Power iteration with two-sided bounds for the transverse-field Ising model on a triangle with a tail

The bonds ⟨ij⟩ are 1–2, 1–3, 2–3, 3–4. With Pauli matrices, H = Σ J ZᵢZⱼ − Σ h Xᵢ. Enclose the lowest eigenvalue E₀ for
  (a) J = −1 on 1–2 and 1 elsewhere; h = 4 on site 3 and 2 elsewhere
  (b) J = −2 on 1–2, 3–4 and −1 elsewhere; h = 1 on site 3, 2 on site 4 and 3 elsewhere
  (c) J = −1 on 1–2 and 1 elsewhere; h = 1 on sites 1, 2 and 4 elsewhere

Bounds are rounded outwards (lower ones down, upper ones up). Percentages come from the rounded numbers as printed.

(a) No off-diagonal element is positive, so by Perron–Frobenius some ground state is nonnegative and has every symmetry. Up to the site permutation (1 2), and flipping all spins, the amplitudes (with their weights) are ψ₁ on ↑↑↑↑ (2), ψ₂ on ↓↑↑↑ (4), ψ₃ on ↑↑↓↑ (2), ψ₄ on ↑↑↑↓ (2), ψ₅ on ↓↓↑↑ (2), ψ₆ on ↓↑↓↑ (4). The weight w counts the configurations that share an amplitude. H is symmetric for the squared norm Σ wψ², and ⟨H⟩ = Σ wψ(Hψ)/Σ wψ². On the amplitudes, H acts as
  (Hψ)₁ = 2ψ₁ − 4ψ₂ − 4ψ₃ − 2ψ₄
  (Hψ)₂ = −2ψ₁ + 2ψ₂ − 2ψ₅ − 6ψ₆
  (Hψ)₃ = −4ψ₁ − 4ψ₃ − 2ψ₅ − 4ψ₆
  (Hψ)₄ = −2ψ₁ − 4ψ₅ − 4ψ₆
  (Hψ)₅ = −4ψ₂ − 2ψ₃ − 4ψ₄ − 2ψ₅
  (Hψ)₆ = −6ψ₂ − 2ψ₃ − 2ψ₄

For any positive ψ, E₀ lies between the least and the greatest ratio Hψ/ψ (Collatz–Wielandt), taken entry by entry. A well-chosen constant minus H amplifies the ground state. Apply 1 − H repeatedly, removing common factors. Each row gives valid bounds, rounded outwards, with the first entry that sets each, and the best are kept:
ψ | Hψ | least ratio | greatest ratio
(1, 1, 1, 1, 1, 1) | (−8, −8, −14, −10, −12, −10) | −14.0000 (ψ₃) | −8.0000 (ψ₁)
(9, 9, 15, 11, 13, 11) | (−100, −92, −166, −114, −136, −106) | −11.1112 (ψ₁) | −9.6363 (ψ₆)
(109, 101, 181, 125, 149, 117) | (−1160, −1016, −1926, −1282, −1564, −1218) | −10.6423 (ψ₁) | −10.0594 (ψ₂)
The last ψ has ⟨H⟩ = (−252880 − 410464 − 697212 − 320500 − 466072 − 570024)/(23762 + 40804 + 65522 + 31250 + 44402 + 54756) ≤ −10.4306.

Hence −10.6423 ≤ E₀ ≤ −10.4306, a gap of 3.3% of the trial energy's depth below the best unsymmetrized configuration (at −4). Numerically (uncertified) E₀ ≈ −10.4353, so the lower bound has 98% of the slack.

(b) Now
  (Hψ)₁ = −6ψ₁ − 6ψ₂ − ψ₃ − 2ψ₄
  (Hψ)₂ = −3ψ₁ − 3ψ₅ − 3ψ₆
  (Hψ)₃ = −ψ₁ + 2ψ₃ − 2ψ₅ − 6ψ₆
  (Hψ)₄ = −2ψ₁ − 2ψ₄ − ψ₅ − 6ψ₆
  (Hψ)₅ = −6ψ₂ − 2ψ₃ − ψ₄ − 2ψ₅
  (Hψ)₆ = −3ψ₂ − 3ψ₃ − 3ψ₄ + 4ψ₆

Apply 2 − H repeatedly:
ψ | Hψ | least ratio | greatest ratio
(1, 1, 1, 1, 1, 1) | (−15, −9, −7, −11, −11, −5) | −15.0000 (ψ₁) | −5.0000 (ψ₆)
(17, 11, 9, 13, 13, 7) | (−203, −111, −67, −115, −123, −71) | −11.9412 (ψ₁) | −7.4444 (ψ₃)
(237, 133, 85, 141, 149, 85) | (−2587, −1413, −875, −1415, −1407, −737) | −10.9157 (ψ₁) | −8.6705 (ψ₆)
The last ψ has ⟨H⟩ = −3195600/310608 ≤ −10.2882.

Hence −10.9157 ≤ E₀ ≤ −10.2882, a gap of 15% of the trial energy's depth below the best unsymmetrized configuration (at −6). Numerically E₀ ≈ −10.3557, so the lower bound has 89% of the slack.

(c) Now
  (Hψ)₁ = 2ψ₁ − 2ψ₂ − 4ψ₃ − 4ψ₄
  (Hψ)₂ = −ψ₁ + 2ψ₂ − ψ₅ − 8ψ₆
  (Hψ)₃ = −4ψ₁ − 4ψ₃ − 4ψ₅ − 2ψ₆
  (Hψ)₄ = −4ψ₁ − 4ψ₅ − 2ψ₆
  (Hψ)₅ = −2ψ₂ − 4ψ₃ − 4ψ₄ − 2ψ₅
  (Hψ)₆ = −8ψ₂ − ψ₃ − ψ₄

Apply 1 − H repeatedly:
ψ | Hψ | least ratio | greatest ratio
(1, 1, 1, 1, 1, 1) | (−8, −8, −14, −10, −12, −10) | −14.0000 (ψ₃) | −8.0000 (ψ₁)
(9, 9, 15, 11, 13, 11) | (−104, −92, −170, −110, −148, −98) | −11.5556 (ψ₁) | −8.9090 (ψ₆)
(113, 101, 185, 121, 161, 109) | (−1200, −944, −2054, −1314, −1748, −1114) | −11.1028 (ψ₃) | −9.3465 (ψ₂)
The last ψ has ⟨H⟩ = (−271200 − 381376 − 759980 − 317988 − 562856 − 485704)/(25538 + 40804 + 68450 + 29282 + 51842 + 47524) ≤ −10.5492.

Hence −11.1028 ≤ E₀ ≤ −10.5492, a gap of 8.5% of the trial energy's depth below the best unsymmetrized configuration (at −4). Numerically E₀ ≈ −10.6144, so the lower bound has 88% of the slack.